Order of two Bloch levels at A in a hexagonal lattice with space group P6̄m2

A particle in the infinite continuum has H = −∇² + V, with

V = −0.3 C₁ − 0.2 C₂
C₁ = sin x − sin y − sin(x − y)
C₂ = [sin x − sin y − sin(x − y)] cos z

The coordinates are the phases bᵢ·r of the cell's reciprocal basis, so ∇² = ∂x² + ∂x∂y + ∂y² + 1.5∂z², with energies in units of ħ²b₁²/2m. Reciprocal vectors G = (h, j, l) have integer entries, and |G|² = h² + hj + j² + 1.5l².

At Bloch vector k = (0, 0, 1/2), sector A is even under (x, y, z) → (−x + y, y, z) and (−y, −x, −z). Sector B is even under (−x + y, y, z), and odd under (−y, −x, −z). Bound their lowest levels, E_A and E_B, and Δ = E_B − E_A.

Bounds are rounded outwards (lower ones down, upper ones up). Percentages and bounds on Δ come from the printed numbers.

Term by term V ≥ −(0.3×3 + 0.2×3) = −1.5, and subdividing the cell proves V ≥ v = −1.3.

Sector A has symmetrized waves of kinetic energy 0.375, 1.375, 1.375, …, of which ten are needed.

function | kinetic energy t | mean square
f₁ = cos(z/2) | 0.375 | 1/2
f₂ = [cos x + cos y + cos(x − y)] cos(z/2) | 1.375 | 3/4
f₃ = [sin x − sin y − sin(x − y)] cos(z/2) | 1.375 | 3/4
f₄ = [cos(2x − y) + cos(x − 2y) + cos(x + y)] cos(z/2) | 3.375 | 3/4
f₅ = cos(3z/2) | 3.375 | 1/2
f₆ = [cos 2x + cos 2y + cos(2x − 2y)] cos(z/2) | 4.375 | 3/4
f₇ = [cos x + cos y + cos(x − y)] cos(3z/2) | 4.375 | 3/4
f₈ = [sin x − sin y − sin(x − y)] cos(3z/2) | 4.375 | 3/4
f₉ = [cos(2x − y) + cos(x − 2y) + cos(x + y)] cos(3z/2) | 6.375 | 3/4
f₁₀ = [cos 2x + cos 2y + cos(2x − 2y)] cos(3z/2) | 7.375 | 3/4

C₁f₁ = f₃
C₂f₁ = (1/2) f₃ + (1/2) f₈
Vf₁ = −0.4 f₃ − 0.1 f₈
C₁f₃ = (3/2) f₁ − f₂ + f₄ − (1/2) f₆
C₂f₃ = (3/4) f₁ − (1/2) f₂ + (1/2) f₄ + (3/4) f₅ − (1/4) f₆ − (1/2) f₇ + (1/2) f₉ − (1/4) f₁₀
Vf₃ = −0.6 f₁ + 0.4 f₂ − 0.4 f₄ − 0.15 f₅ + 0.2 f₆ + 0.1 f₇ − 0.1 f₉ + 0.05 f₁₀

So f₁ has energy θ = 0.375, and squared couplings (after normalization) w₃ = 0.4²×(3/2) = 0.24 and w₈ = 0.1²×(3/2) = 0.015. Orthogonal to f₁ and f₃, H ≥ t + v ≥ 1.375 − 1.3 = 0.075. So E = −0.107 is a lower bound if the Schur complement of H − E on f₁ and f₃ is nonnegative. Each other function lowers that by at most the product of its couplings over t + v − E, which leaves 1/2 × [[a, b], [b, c]], with
a = 0.482 − 0.015/3.182 ≥ 0.4772
c = 2.223 − 0.24/0.182 − 0.2625/2.182 − 0.075/3.182 − 0.015/5.182 − 0.00375/6.182 ≥ 0.7569
b = −0.6
As a > 0 and ac ≥ b², E_A ≥ −0.107. From above, f₁ + u f₃ has energy (0.375 − 1.2 u + 2.0625 u²)/(1 + 1.5 u²), and u = 0.33 gives E_A ≤ 0.176.

Sector B starts at t = 0.375, 1.375, 1.375, …, of which ten are needed.

function | t | mean square
g₁ = sin(z/2) | 0.375 | 1/2
g₂ = [sin x − sin y − sin(x − y)] sin(z/2) | 1.375 | 3/4
g₃ = [cos x + cos y + cos(x − y)] sin(z/2) | 1.375 | 3/4
g₄ = [cos(2x − y) + cos(x − 2y) + cos(x + y)] sin(z/2) | 3.375 | 3/4
g₅ = sin(3z/2) | 3.375 | 1/2
g₆ = [cos 2x + cos 2y + cos(2x − 2y)] sin(z/2) | 4.375 | 3/4
g₇ = [sin x − sin y − sin(x − y)] sin(3z/2) | 4.375 | 3/4
g₈ = [cos x + cos y + cos(x − y)] sin(3z/2) | 4.375 | 3/4
g₉ = [cos(2x − y) + cos(x − 2y) + cos(x + y)] sin(3z/2) | 6.375 | 3/4
g₁₀ = [cos 2x + cos 2y + cos(2x − 2y)] sin(3z/2) | 7.375 | 3/4

C₁g₁ = g₂
C₂g₁ = −(1/2) g₂ + (1/2) g₇
Vg₁ = −0.2 g₂ − 0.1 g₇
C₁g₂ = (3/2) g₁ − g₃ + g₄ − (1/2) g₆
C₂g₂ = −(3/4) g₁ + (1/2) g₃ − (1/2) g₄ + (3/4) g₅ + (1/4) g₆ − (1/2) g₈ + (1/2) g₉ − (1/4) g₁₀
Vg₂ = −0.3 g₁ + 0.2 g₃ − 0.2 g₄ − 0.15 g₅ + 0.1 g₆ + 0.1 g₈ − 0.1 g₉ + 0.05 g₁₀

Here θ = 0.375, and w₂ = 0.2²×(3/2) = 0.06 and w₇ = 0.1²×(3/2) = 0.015. Keeping g₁ and g₂, with E = 0.039 below 1.375 − 1.3:
a = 0.336 − 0.015/3.036 ≥ 0.331
c = 2.004 − 0.06/0.036 − 0.0825/2.036 − 0.03/3.036 − 0.015/5.036 − 0.00375/6.036 ≥ 0.2833
b = −0.3
As a > 0 and ac ≥ b², E_B ≥ 0.039. From above, g₁ + u g₂ has energy (0.375 − 0.6 u + 2.0625 u²)/(1 + 1.5 u²), and u = 0.19 gives E_B ≤ 0.319.

So far −0.137 ≤ Δ ≤ 0.426, which leaves the order open. Now let P project on a sector's n functions of least kinetic energy, listed above or not. Ritz's upper bound ignores the rest. Schur's lower bound keeps the couplings to them, but lowers V to −1.3 among them. Aronszajn's lowers W = V + 1.3 ≥ 0 to WP(PWP)⁻¹PW, and also bounds the second level, which Temple's inequality needs.

sector | n | Ritz (upper) | Schur | Aronszajn | Temple | (upper − best lower)/splitting | time
A | 1 | 0.38 | −0.29 | −0.18 | no bound | 324% | 6 ms
A | 3 | 0.155 | 0.129 | 0.132 | 0.092 | 13% | 5 ms
A | 9 | 0.13812 | 0.13728 | 0.13731 | 0.13345 | 0.47% | 5 ms
A | 21 | 0.1374289 | 0.1374264 | 0.1374264 | 0.1373992 | 0.0014% | 6 ms
B | 1 | 0.38 | −0.07 | −0.03 | no bound | 237% | 7 ms
B | 3 | 0.3163 | 0.3084 | 0.3085 | 0.2929 | 4.5% | 6 ms
B | 9 | 0.31069 | 0.31037 | 0.31038 | 0.30895 | 0.18% | 6 ms
B | 21 | 0.3104358 | 0.3104341 | 0.3104341 | 0.3104155 | 0.00098% | 7 ms

Hence 0.1730052 ≤ Δ ≤ 0.1730094, and A is lower. Among all the levels at this k (uncertified), E_A is band 1 and E_B is band 2.

First-order perturbation theory gives Δ = 0, missing the splitting. Second order gives 0.375 − 0.24/1 − 0.015/4 ≈ 0.13125 for A, which is provably too low, by about 3.6% of |Δ|. For B it gives 0.375 − 0.06/1 − 0.015/4 ≈ 0.31125, which is provably too high, by about 0.47% of |Δ|.

Against E_A ≈ 0.137427 (from a more precise calculation), at n = 9 the Ritz value, 0.138112, is 0.000685 too high and the Schur bound, 0.137284, is 0.000143 too low. The omitted part of the state has mean kinetic energy 6.7 and mean potential −0.2 (uncertified), where the bound assumes −1.3. Giving every omitted function the least of their kinetic energies, 6.375, makes the Schur bound 0.137227, which multiplies its error by 1.4. Using the floor −1.5 instead makes the Schur bound 0.137251, which multiplies its error by 1.2.